A particle in a floor plan of ten rectangles

· · · A
B C D E
F G H ·
I J · ·

The columns are 2, 4, 4 and 1 wide, and the rows, from the top, 1, 2, 1 and 1 high. Bound the lowest eigenvalue λ of the continuum −∇² in the lettered region, with ψ = 0 on its walls. Is the five-point finite-difference eigenvalue a bound here?

Bounds are rounded outwards (lower ones down, upper ones up). Gaps and percentages come from the printed bounds.

Enlarging the region lowers λ, so the enclosing 11×5 box gives λ ≥ π²(1/121 + 1/25) ≥ 0.4763. Rounding it into a disc of the same area 39 also lowers it (Faber–Krahn), so λ ≥ 2.4048²π/39 ≥ 0.4658. Along a wall-to-wall chord of length ℓ, the kinetic energy is at least π²/ℓ² per unit probability. Summed over the axis-parallel chords through a point, 1/ℓ² is 1/121 + 1/16 = 137/1936 in B and C; 1/100 + 1/16 = 29/400 in F and G; 1/36 + 1/16 = 13/144 in I and J; 1/121 + 1/9 = 130/1089 in D and E; 1/100 + 1/9 = 109/900 in H; 1/9 + 1 = 10/9 in A. So λ ≥ 137π²/1936 ≥ 0.6984.

The inscribed 6×4 rectangle BCFGIJ gives λ ≤ 13π²/144 ≤ 0.8911. A better trial state mixes the normalized ground states of two rectangles, each extended by zero: u₁ on BCFGIJ (6×4, level 0.8911) and u₂ on BCDFGH (10×3, level 1.196). Where they overlap, (∫uᵢuⱼ, ∫∇uᵢ·∇uⱼ) is (0.652, 0.468) for u₁u₂. These are rounded to the safe side, and ψ = 10u₁ + 3u₂ has ∫ψ² ≥ 148.12 and ∫|∇ψ|² ≤ 127.954, so λ ≤ 0.8639.

Hersch's method gives each shared edge its own number p, and adds p∫ψ² over that edge to the energy on one side and −p∫ψ² on the other, which changes nothing in total. Each rectangle then separates into intervals with these Robin coefficients at their ends (∞ at walls), and λ is at least the lowest rectangle's level. The table gives each interval's two coefficients and its ground state, with rounded constants and coordinates measured within the rectangle, and adds up the exact levels, each rounded down.

rectangle | x ends: ground state | y ends: ground state | level ≥
A | (∞, ∞): sin(πx) | (−3.02, ∞): sinh(3.01(1−y)) | 9.869 − 9.032 = 0.837
B | (∞, −0.34): sin(0.475x) | (−0.03, ∞): sin(0.766(2−y)) | 0.225 + 0.586 = 0.811
C | (0.34, 0.46): cos(0.394x − 0.71) | (0.03, ∞): sin(0.804(2−y)) | 0.155 + 0.646 = 0.801
D | (−0.46, 1.32): sinh(0.448(4−x) + 0.35) | (0.46, ∞): sin(1.00(2−y)) | −0.201 + 1.001 = 0.800
E | (−1.32, ∞): sinh(1.01(1−x)) | (∞, 3.02): sin(1.36y) | −1.024 + 1.847 = 0.823
F | (∞, −0.37): sin(0.430x) | (0.73, 0.03): cos(0.786y − 0.75) | 0.185 + 0.618 = 0.803
G | (0.37, 0.8): sin(0.441(4−x) + 0.50) | (0.83, −0.03): cos(0.779y − 0.82) | 0.194 + 0.606 = 0.800
H | (−0.8, ∞): sinh(0.797(4−x)) | (∞, −0.46): sin(1.21y) | −0.636 + 1.455 = 0.819
I | (∞, −0.47): sin(0.211x) | (∞, −0.73): sin(0.876y) | 0.044 + 0.767 = 0.811
J | (0.47, ∞): sin(0.566(4−x)) | (∞, −0.83): sin(0.702y) | 0.320 + 0.492 = 0.812

Hence λ ≥ 0.800, set by D and G. Subdividing tightens this. Each row below uses the optimal p on its grid for the lower bound, and Rayleigh–Ritz with piecewise biquadratic functions for the upper one. Graded parts grow as 1:3:5:… from both ends.

parts per side | numbers p | functions | lower | upper | gap/upper | time
1 | 12 | 25 | 0.803 | 0.829 | 3.1% | 6 ms
2 equal | 64 | 129 | 0.808 | 0.822 | 1.7% | 10 ms
4 equal | 288 | 577 | 0.8132 | 0.8198 | 0.81% | 30 ms
8 equal | 1216 | 2433 | 0.8161 | 0.8192 | 0.38% | 0.1 s
8 graded | 1216 | 2433 | 0.8175 | 0.8189 | 0.17% | 0.1 s
16 graded | 4992 | 9985 | 0.81839 | 0.81877 | 0.046% | 0.6 s

The certificate's 0.800 closes 84% of the gap between the chords' 0.6984 and the upper bound 0.81877.

On a box, the five-point Laplacian always underestimates λ. On this region it gives, in floating point:

spacing | inner points | eigenvalue | verdict
1/2 | 125 | 0.81514 | too low
1/3 | 304 | 0.81800 | too low
1/4 | 561 | 0.81876 | inside the enclosure
1/6 | 1309 | 0.81909 | too high
1/8 | 2369 | 0.81911 | too high
1/12 | 5425 | 0.81904 | too high
1/16 | 9729 | 0.81898 | too high

It errs on both sides, so it is no bound of either kind.